Local energies for the Bose–Hubbard model on a graph of eight sites and 14 bonds

The bonds ⟨ij⟩ are 1–2, 1–3, 1–4, 2–5, 2–6, 3–5, 3–7, 4–6, 4–7, 4–8, 5–8, 6–7, 6–8, 7–8. N bosons have H = −Σ t(bᵢ†bⱼ + bⱼ†bᵢ) + Σ U nᵢ(nᵢ − 1)/2. Enclose the lowest eigenvalue E₀ for
  (a) N = 2; t = 1 on 4–8, 6–7 and 2 elsewhere; U = 1 on sites 1, 2, 3, 5 and 6 elsewhere
  (b) N = 2; t = 3 on 4–6, 4–7, 4–8, 6–7, 6–8, 7–8 and 2 elsewhere; U = 1 on sites 1, 2, 3, 5 and 6 elsewhere

Bounds are rounded outwards (lower ones down, upper ones up). Percentages come from the rounded numbers as printed.

(a) Use the symmetric wavefunction ψ of the N positions, labelled by the sites' occupations. A hop from a site with n bosons then carries a factor n. No off-diagonal element is positive, so by Perron–Frobenius some ground state is nonnegative and has every symmetry. Up to the site permutations (1 2 5 3)(4 6 8 7) and (1 5)(4 8), the amplitudes (with their weights) are ψ₁ on 20000000 (4), ψ₂ on 11000000 (8), ψ₃ on 10010000 (8), ψ₄ on 10001000 (4), ψ₅ on 10000100 (16), ψ₆ on 10000001 (8), ψ₇ on 00020000 (4), ψ₈ on 00010100 (8), ψ₉ on 00010001 (4). The weight w counts the configurations that share an amplitude, times N!/Π nᵢ!. H is symmetric for the squared norm Σ wψ², and ⟨H⟩ = Σ wψ(Hψ)/Σ wψ². On the amplitudes, H acts as
  (Hψ)₁ = ψ₁ − 8ψ₂ − 4ψ₃
  (Hψ)₂ = −4ψ₁ − 4ψ₄ − 4ψ₅
  (Hψ)₃ = −2ψ₁ − 8ψ₅ − ψ₆ − 2ψ₇
  (Hψ)₄ = −8ψ₂ − 4ψ₆
  (Hψ)₅ = −2ψ₂ − 4ψ₃ − ψ₅ − 4ψ₆ − 2ψ₈
  (Hψ)₆ = −ψ₃ − 2ψ₄ − 8ψ₅ − 2ψ₉
  (Hψ)₇ = −4ψ₃ + 6ψ₇ − 8ψ₈ − 2ψ₉
  (Hψ)₈ = −4ψ₅ − 4ψ₇ − 2ψ₈ − 4ψ₉
  (Hψ)₉ = −4ψ₆ − 2ψ₇ − 8ψ₈
The row sums are −11, −12, −13, −12, −13, −13, −8, −14, −14, so E₀ ≥ −14 (Gershgorin).

For any positive ψ, the lowest level is a weighted average of the entry-by-entry ratios Hψ/ψ, as the overlap of ψ with that nonnegative ground state shows. So the least ratio is a lower bound (Barta), while ⟨H⟩ is an upper bound. ψ = (4, 4, 5, 4, 5, 5, 5, 6, 6) gives Hψ = (−48, −52, −63, −52, −65, −65, −50, −76, −78), with ratios of about −12, −13, −12.6, −13, −13, −13, −10, −12.67, −13. The least gives E₀ ≥ −13, and ⟨H⟩ = (−768 − 1664 − 2520 − 832 − 5200 − 2600 − 1000 − 3648 − 1872)/(64 + 128 + 200 + 64 + 400 + 200 + 100 + 288 + 144) = −5026/397 ≤ −12.6599.

ψ = (56, 60, 70, 61, 73, 74, 58, 80, 83) gives Hψ = (−704, −760, −886, −776, −929, −942, −738, −1016, −1052), with ratios of about −12.57, −12.67, −12.66, −12.72, −12.73, −12.73, −12.72, −12.7, −12.67. The least gives E₀ ≥ −471/37 ≥ −12.7298, and ⟨H⟩ = (−157696 − 364800 − 496160 − 189344 − 1085072 − 557664 − 171216 − 650240 − 349264)/(12544 + 28800 + 39200 + 14884 + 85264 + 43808 + 13456 + 51200 + 27556) ≤ −12.6975.

Hence −12.7298 ≤ E₀ ≤ −12.6975, a gap of 0.25% of the trial energy's depth below the best unsymmetrized configuration (at 0). Numerically (uncertified) E₀ ≈ −12.6977, so the lower bound has over 99% of the slack.

(b) Now
  (Hψ)₁ = ψ₁ − 8ψ₂ − 4ψ₃
  (Hψ)₂ = −4ψ₁ − 4ψ₄ − 4ψ₅
  (Hψ)₃ = −2ψ₁ − 10ψ₅ − 3ψ₆ − 2ψ₇
  (Hψ)₄ = −8ψ₂ − 4ψ₆
  (Hψ)₅ = −2ψ₂ − 5ψ₃ − 3ψ₅ − 5ψ₆ − 2ψ₈
  (Hψ)₆ = −3ψ₃ − 2ψ₄ − 10ψ₅ − 2ψ₉
  (Hψ)₇ = −4ψ₃ + 6ψ₇ − 12ψ₈ − 6ψ₉
  (Hψ)₈ = −4ψ₅ − 6ψ₇ − 6ψ₈ − 6ψ₉
  (Hψ)₉ = −4ψ₆ − 6ψ₇ − 12ψ₈
The row sums are −11, −12, −17, −12, −17, −17, −16, −22, −22, so E₀ ≥ −22.

ψ = (1, 1, 2, 1, 2, 2, 4, 5, 5) gives Hψ = (−15, −16, −36, −16, −38, −38, −74, −92, −92), with ratios −15, −16, −18, −16, −19, −19, −18.5, −18.4, −18.4. The least gives E₀ ≥ −19, and ⟨H⟩ = (−60 − 128 − 576 − 64 − 1216 − 608 − 1184 − 3680 − 1840)/(4 + 8 + 32 + 4 + 64 + 32 + 64 + 200 + 100) = −2339/127 ≤ −18.4173.

ψ = (3, 3, 7, 3, 7, 7, 13, 16, 16) gives Hψ = (−49, −52, −123, −52, −129, −129, −238, −298, −298), with ratios of about −16.33, −17.33, −17.57, −17.33, −18.43, −18.43, −18.31, −18.625, −18.625. The least gives E₀ ≥ −149/8 = −18.625, and ⟨H⟩ = (−588 − 1248 − 6888 − 624 − 14448 − 7224 − 12376 − 38144 − 19072)/(36 + 72 + 392 + 36 + 784 + 392 + 676 + 2048 + 1024) ≤ −18.4271.

Hence −18.625 ≤ E₀ ≤ −18.4271, a gap of 1.1% of the trial energy's depth below the best unsymmetrized configuration (at 0). Numerically E₀ ≈ −18.4413, so the lower bound has 93% of the slack.